Testing a bound from the variance for a quadratic-plus-quartic potential in five dimensions

(a) A particle in five dimensions has H = −∇² + V with V = r⁴ − 9r² (ħ²/2m = 1). E₀ is its lowest energy with angular momentum ℓ = 1. Writing ψ = rYf(r), with Y a spherical harmonic, makes f a radial function in 7 dimensions, with ∇²f = f″ + 6f′/r and weight r⁶. The state f = φ = e^(−r²/2) has mean energy η and variance σ². Let C = η − σ. Prove or refute the claim E₀ ≥ C.
(b) A particle in five dimensions has H = −∇² + V with V = 2r⁴ − 9r² (ħ²/2m = 1). The state f = φ = e^(−r²) has mean energy η and variance σ². The rest is as in (a).
(c) A particle in five dimensions has H = −∇² + V with V = 9r⁴ − 9r² (ħ²/2m = 1). The state f = φ = e^(−2r²) has mean energy η and variance σ². The rest is as in (a).

Bounds are rounded outwards (lower ones down, upper ones up), and in the proof C is rounded towards E₀. Gaps and percentages come from the rounded numbers as printed.

(a) For f = φ = e^(−r²/2), (H − 7)f = (r⁴ − 10r²)φ. Averaging over the normalized φ², ⟨rⁿ⁺²⟩/⟨rⁿ⟩ = (n + 7)/2, so ⟨r²⟩ = 7/2, ⟨r⁴⟩ = 63/4, ⟨r⁶⟩ = 693/8 and ⟨r⁸⟩ = 9009/16. Then
  (f, (H − 7)f) = ⟨r⁴ − 10r²⟩ = 63/4 − 35 = −77/4
  ‖(H − 7)f‖² = ⟨r⁸ − 20r⁶ + 100r⁴⟩ = 9009/16 − 3465/2 + 1575 = 6489/16
so η = 7 − 77/4 = −49/4 and σ² = 6489/16 − (77/4)² = 35. So C = −49/4 − √35 < −18.16. Some point of the spectrum lies within σ of η, but it need not be the lowest.

For real W(r), integrating ‖f′ + Wf‖² by parts gives H = A†A + U, with A = d/dr + W and U = V + div W − W², where div W = W′ + 6W/r (it is enough to treat f that vanish near r = 0). As A†A ≥ 0, E₀ ≥ inf U, and a number lies under U if the difference can be written with no negative term. With W = ar², U = (1 − a²)r⁴ − 9r² + 8ar, and inf U is largest near a = 0.376. For W = r²/3,
  div W = 8r/3 and W² = r⁴/9
  U = 8r⁴/9 − 9r² + 8r/3
  U + 869/50 = 8r⁴/9 − 9r² + 8r/3 + 869/50 = (r − 9/4)²(8r²/9 + 4r + 1/2) + 4(r − 23/12)² + 1111/7200 ≥ 0
so E₀ ≥ −869/50 = −17.38. That exceeds C, so the claim is true here.

Upper bound. The mean energy of any trial state is at least E₀. Take f = φ = r^(11/2) e^(−r²), so that f′/φ = 11/(2r) − 2r. Averaging over the normalized φ², ⟨rⁿ⁺²⟩/⟨rⁿ⟩ = (n + 18)/4, so ⟨1/r²⟩ = 1/4, ⟨r²⟩ = 9/2 and ⟨r⁴⟩ = 45/2. Then
  kinetic = ⟨4r² − 22 + 121/(4r²)⟩ = 18 − 22 + 121/16 = 57/16
  potential = ⟨r⁴ − 9r²⟩ = 45/2 − 81/2 = −18
and E₀ ≤ 57/16 − 18 = −231/16 < −14.43.

So −17.38 ≤ E₀ ≤ −14.43, a gap of 52% of the height above the bottom of the well (5.69). Numerically (uncertified) E₀ ≈ −14.559. On the same scale the lower bound misses it by 50%, and the upper by 2.3%. C ≈ −18.166 lies below the numerical E₀ by 63% of that scale. The next level in this sector is near −6.03, against η ≈ −12.3.

(b) For f = φ = e^(−r²), (H − 14)f = (2r⁴ − 13r²)φ. Averaging over the normalized φ², ⟨rⁿ⁺²⟩/⟨rⁿ⟩ = (n + 7)/4, so ⟨r²⟩ = 7/4, ⟨r⁴⟩ = 63/16, ⟨r⁶⟩ = 693/64 and ⟨r⁸⟩ = 9009/256. Then
  (f, (H − 14)f) = ⟨2r⁴ − 13r²⟩ = 63/8 − 91/4 = −119/8
  ‖(H − 14)f‖² = ⟨4r⁸ − 52r⁶ + 169r⁴⟩ = 9009/64 − 9009/16 + 10647/16 = 15561/64
so η = 14 − 119/8 = −7/8 and σ² = 15561/64 − (119/8)² = 175/8. So C = −7/8 − √(175/8) = −7/8 − 5√14/4 < −5.55.

With W = ar², U = (2 − a²)r⁴ − 9r² + 8ar, and inf U is largest near a = 0.867. For W = r²,
  div W = 8r and W² = r⁴
  U = r⁴ − 9r² + 8r
  U + 13/3 = r⁴ − 9r² + 8r + 13/3 = r(r − 11/6)²(r + 11/3) + (13/12)(r − 2)² + r/108 ≥ 0
so E₀ ≥ −13/3 > −4.34. That exceeds C, so the claim is true here.

Upper bound. Take f = φ = r^(5/2) e^(−5r²/4), so that f′/φ = 5/(2r) − 5r/2. Averaging over the normalized φ², ⟨rⁿ⁺²⟩/⟨rⁿ⟩ = (n + 12)/5, so ⟨1/r²⟩ = 1/2, ⟨r²⟩ = 12/5 and ⟨r⁴⟩ = 168/25. Then
  kinetic = ⟨25r²/4 − 25/2 + 25/(4r²)⟩ = 15 − 25/2 + 25/8 = 45/8
  potential = ⟨2r⁴ − 9r²⟩ = 336/25 − 108/5 = −204/25
and E₀ ≤ 45/8 − 204/25 = −507/200 < −2.53.

So −4.34 ≤ E₀ ≤ −2.53, a gap of 24% of the height above the bottom of the well (7.47). Numerically (uncertified) E₀ ≈ −2.653. On the same scale the lower bound misses it by 23%, and the upper by 1.6%. C ≈ −5.552 lies below the numerical E₀ by 39% of that scale. The next level in this sector is near 7.48, against η ≈ −0.875.

(c) For f = φ = e^(−2r²), (H − 28)f = (9r⁴ − 25r²)φ. Averaging over the normalized φ², ⟨rⁿ⁺²⟩/⟨rⁿ⟩ = (n + 7)/8, so ⟨r²⟩ = 7/8, ⟨r⁴⟩ = 63/64, ⟨r⁶⟩ = 693/512 and ⟨r⁸⟩ = 9009/4096. Then
  (f, (H − 28)f) = ⟨9r⁴ − 25r²⟩ = 567/64 − 175/8 = −833/64
  ‖(H − 28)f‖² = ⟨81r⁸ − 450r⁶ + 625r⁴⟩ = 729729/4096 − 155925/256 + 39375/64 = 754929/4096
so η = 28 − 833/64 = 959/64 and σ² = 754929/4096 − (833/64)² = 3815/256. So C = 959/64 − √(3815/256) < 11.13.

With W = ar, U = 9r⁴ − (a² + 9)r² + 7a, and inf U is largest near a = 3.24. For W = 3r,
  div W = 21 and W² = 9r²
  U = 9r⁴ − 18r² + 21
  U − 12 = 9r⁴ − 18r² + 9 = 9(r² − 1)² ≥ 0
so E₀ ≥ 12. That exceeds C, so the claim is true here. From above, E₀ ≤ η.

So 12.00 ≤ E₀ ≤ 14.99, a gap of 18% of the height above the bottom of the well (16.7). Numerically (uncertified) E₀ ≈ 14.437. On the same scale the lower bound misses it by 15%, and the upper by 3.3%. C ≈ 11.124 lies below the numerical E₀ by 20% of that scale. The next level in this sector is near 32.9, against η ≈ 15.0.